Weighted clusters for the SU(5) Heisenberg model on the rhombohedral lattice, J = (1, 0.6)

SU(5) spins, each with five colours, sit on the infinite rhombohedral lattice (triangular layers in ABC stacking). Its 3D cell has one site (A), and A(1,−1,0) is A shifted by (1,−1,0) cells. Each cell's six bonds form two symmetry classes:
class 1, J₁ = 1: A–A(1,−1,0), A–A(1,0,1), A–A(0,1,1) (in a layer, making sheets)
class 2, J₂ = 0.6: A–A(1,0,0), A–A(0,1,0), A–A(0,0,1) (between layers, making a connected net)
H = Σ J Pᵢⱼ counts each bond once. Pᵢⱼ swaps two sites' colours. Bound the ground-state energy per site, e.

Bounds are rounded outwards (lower ones down, upper ones up), and a tiny safety margin can shift even round values. Gaps and percentages come from the printed numbers.

Let p₁, p₂ be the means of ⟨P⟩ over each class. Then e = 3p₁ + 1.8 p₂. The contents of Young diagrams with at most five rows show 6p₁ ≥ −4 on a six-arm star (A, A(1,−1,0), A(−1,1,0), A(1,0,1), A(−1,0,−1), A(0,1,1), A(0,−1,−1)) and 6p₁ + 6p₂ ≥ −4 on a twelve-arm star. Multiplying by 0.2 and 0.3 and summing gives e ≥ −2.0000.

Any state bounds e from above. These repeat a unit along the given cell vectors, perhaps with commuting or disjoint gates on top, so that interval arithmetic can evaluate them on the infinite lattice.
optimized unit | repeated by | e ≤
four unentangled spins | (1,1,1) (1,−1,1) (1,−1,−1) | 10⁻⁶
one 5-site cluster | (1,0,2) (1,−1,−1) (0,2,1) | −0.72 + 10⁻⁶
one 5-site cluster joined by two 2-site gates | (1,0,2) (1,−1,−1) (0,2,1) | −0.7362

For Anderson's cluster bound, spread one cell's total couplings, 3 for p₁ and 1.8 for p₂, over the matching terms in a cluster, to make an operator W. Averaged over its symmetry copies, ⟨W⟩ = e in the ground state, so e ≥ λ for its lowest eigenvalue λ. The weights can be tuned, and other terms added with weights that cancel over equivalent places, since neither changes that average. These are four of 28 clusters tried with tuned weights, each the best trade-off of bound and simplicity in its size range, except III, picked as a weaker contrast:
I, a tetrahedron: A, A(1,0,0), A(0,1,0), A(0,0,−1)
II, a triangle with four of its 22 neighbours: A, A(1,0,0), A(0,0,−1), A(0,1,0), A(1,−1,−1), A(1,−1,0), A(0,−1,−1)
III, A with six of its twelve neighbours: A, A(1,0,0), A(−1,0,0), A(0,1,0), A(0,−1,0), A(0,0,1), A(0,0,−1)
IV, a class-1 triangle with six of its 22 neighbours: A, A(1,−1,0), A(0,−1,−1), A(1,0,0), A(0,0,−1), A(1,−1,−1), A(1,0,1), A(−1,0,−1), A(1,−2,−1)

The table has certified lower bounds on e, with the number of free weights in brackets. The gap is from a row's best bound to the best trial state's energy, relative to 1.6962, that state's depth below the infinite-temperature energy 0.96.
cluster | sites | bonds by class | equal weights | tuned weights | added pair terms | added three-site terms | gap | seconds
I | 4 | 3+3 | −4.8001 | none free | none free | none free | 240% | <0.1
II | 7 | 8+7 | −3.1514 | −3.1263 (7) | −3.1034 (8) | −3.1034 (20) | 140% | 0.7
III | 7 | 6+6 | −4.2001 | none free | none free | none free | 204% | 0.2
IV | 9 | 12+9 | −2.9808 | −2.6811 (3) | none free | not run | 115% | 2
On IV, tuned weights close 13% of the gap from −2.9808 and added pair terms none.

Number the sites of IV from 1 to 9. Each row's terms share its weight evenly.
for | terms | equal weight | mean in a ground state of that W | tuned weight
p₁ | 1–2, 1–3, 2–3 | 0.75 | −0.361 | 1.19
p₁ | 1–7, 1–8, 2–7, 2–9, 3–8, 3–9 | 1.5 | −0.744 | 1.12
p₁ | 4–5, 4–6, 5–6 | 0.75 | −0.428 | 0.69
p₂ | 1–4, 1–5, 2–4, 2–6, 3–5, 3–6 | 1.2 | −0.600 | 1.74
p₂ | 4–7, 5–8, 6–9 | 0.6 | −0.922 | 0.06
Equal weights let p₁ be −0.744 on 1–7 but −0.361 on the equivalent 1–2. Tuning gives these two terms the weights 0.19 and 0.40, and both means become −0.590 in a mixture of the tuned W's lowest states. For the Young diagrams [2,2,2,2,1], [3,2,2,1,1], [4,2,1,1,1], [3,3,1,1,1], [3,2,2,2], W's lowest levels are −2.6819, −2.6798, −2.5779, −2.5174, −2.3828, and no other sector goes below the least of them. With these rounded weights, interval Cholesky factorization proves W ≥ −2.6820, so e ≥ −2.6820. The table's −2.6811 comes from a separate certificate, with the weights tuned to seven decimals.

No cluster here improves on the −2.0000 worked out above. So −2.0000 ≤ e ≤ −0.7362, which is 0.7362 to 2.0000 below the unentangled state's 0.
uncertified mean | optimum of cluster IV | best trial state | difference × coefficient in e
p₁ | −0.5895 | −0.3563 | 0.6996
p₂ | −0.5070 | 0.1848 | 1.2452
The last column adds up to 1.9448, which differs from cluster IV's gap of 1.9449 owing to rounding.

Retuning cluster II, without added terms, at other values of J₂ gives these bounds, beside its uncertified means:
J₂ | e ≥ | p₁ | p₂
0 | −3.0001 | −1.00 | 0.12
0.2 | −3.0088 | −1.00 | −0.03
0.4 | −3.0438 | −0.98 | −0.09
0.8 | −3.2944 | −0.80 | −0.38
1 | −3.6856 | −0.47 | −0.76
1.4 | −4.6153 | −0.44 | −0.78